Ising square pyramid of five spins with a mode that stretches one bond and shortens another

With Pauli matrices X, Y, Z, and no cut-off on the quanta, whose energy is the unit,
H = h + a†a + gV(a + a†), g = 0.6,
h = 0.25(X₁ + X₂ + X₃ + X₄ + X₅) − 0.25(Z₁Z₂ + Z₁Z₃ + Z₁Z₄ + Z₁Z₅ + Z₂Z₃ + Z₂Z₅ + Z₃Z₄ + Z₄Z₅),
V = −Z₁Z₄ + Z₂Z₃.
Enclose the lowest energy E.

Bounds are rounded outwards (lower ones down, upper ones up). Gaps come from the printed numbers.

h has the lowest level −2.207. With |A|² = A†A, dropping |a + gV|² leaves h − 0.36V² ≥ −2.605, where
V² = 2 − 2Z₁Z₂Z₃Z₄.
The bound ignores the commutators
C = [h, V] = 0.5i(Y₁Z₄ + Z₁Y₄ − Y₂Z₃ − Z₂Y₃),
D = [V, C] = −X₁ − X₂ − X₃ − X₄,
C†C = 1 + 0.5(X₁X₄ + X₂X₃) − 0.5(Y₁Y₂Z₃Z₄ + Y₁Z₂Y₃Z₄ + Z₁Y₂Z₃Y₄ + Z₁Z₂Y₃Y₄).

Eigenstates have ⟨[H, Va]⟩ = ⟨(C − V)a − gV²⟩ = 0. Adding cg times this and its adjoint turns the square into |a + g(1 − c)V − gcC|², and leaves h − g²[(1 + c²)V² − c(1 − c)D + c²C†C]. Its lowest level, a lower bound on E for any c, is at least −2.529 at c = 0.1, −2.507 at 0.15, −2.497 at 0.2, −2.497 at 0.25 and −2.509 at 0.3 (near the best of eleven values tried, 8 ms in all). For c = 0.2 the operator is
h − 0.3744V² + 0.0576D − 0.0144C†C = −0.7632 + 0.1924(X₁ + X₂ + X₃ + X₄) + 0.25X₅ − 0.25(Z₁Z₂ + Z₁Z₃ + Z₁Z₄ + Z₁Z₅ + Z₂Z₃ + Z₂Z₅ + Z₃Z₄ + Z₄Z₅) − 0.0072(X₁X₄ + X₂X₃) + 0.0072(Y₁Y₂Z₃Z₄ + Y₁Z₂Y₃Z₄ + Z₁Y₂Z₃Y₄ + Z₁Z₂Y₃Y₄) + 0.7488Z₁Z₂Z₃Z₄.

The adiabatic bound works with the coordinate q = (a + a†)/2 instead. The zero-point energy of an oscillator of frequency κ gives a†a ≥ (1 − κ²)q² − (1 − κ)/2, and what is left can be minimized at each q. The lowest level of h + 1.2qV is concave in q, so it lies above its chords, and its slope is at most 2.4 in size. At q = −1.4, −1.2, …, 1.4 it is at least −4.049, −3.588, −3.14, −2.727, −2.415, −2.267, −2.217, −2.208, −2.228, −2.297, −2.472, −2.787, −3.188, −3.625, −4.078. With κ = 0.2 the worst piece is −1.003 − 2.185q + 0.96q² − 0.4, at q ≈ 1.138, so E ≥ −2.647. A finer and wider grid gives −2.645 at κ = 0.2, and a coherent state at q = 0 gives E ≤ −2.207.

Ritz gives −2.280 with 1 quantum, −2.326 with 2, −2.3688 with 4 and −2.376014 with 8. From below, E ≥ x if every 32×32 pivot Fₙ = h + n − x − (n + 1)g²VFₙ₊₁⁻¹V is positive, where a completed square shows Fₙ ≥ n/2 for large n. With that and Ritz at 18 quanta, E is in [−2.3760294, −2.3760293] (40 ms). Relative to the shift from h's level (≈ 0.169) the gaps are 135% (square), 72% (commutator) and 159% (adiabatic).

uncertified means | h | V² | D | C†C
lowest level at c = 0 | −1.80 | 2.23 | 2.78 | 1.03
at c = 0.2 | −1.78 | 2.28 | 2.61 | 0.94
Ritz state, with ⟨a†a⟩ ≈ 0.43 | −1.74 | 1.96 | 1.90 | 1.46

As g varies, with the lower bounds on the left:
g | square | commutator (c) | adiabatic (κ) | E | coherent state
0.15 | −2.217 | −2.213 (0.25) | −2.228 (0.96) | [−2.211, −2.210] | −2.207
0.3 | −2.253 | −2.235 (0.25) | −2.283 (0.85) | [−2.224, −2.223] | −2.207
0.45 | −2.347 | −2.293 (0.25) | −2.383 (0.65) | [−2.256, −2.255] | −2.207
0.6 | −2.605 | −2.497 (0.2) | −2.645 (0.2) | [−2.377, −2.376] | −2.207
0.9 | −4.051 | −3.976 (0.1) | −4.376 (0.1) | [−3.900, −3.899] | −3.893
1.2 | −6.469 | −6.430 (0.05) | −6.879 (0.05) | [−6.391, −6.390] | −6.388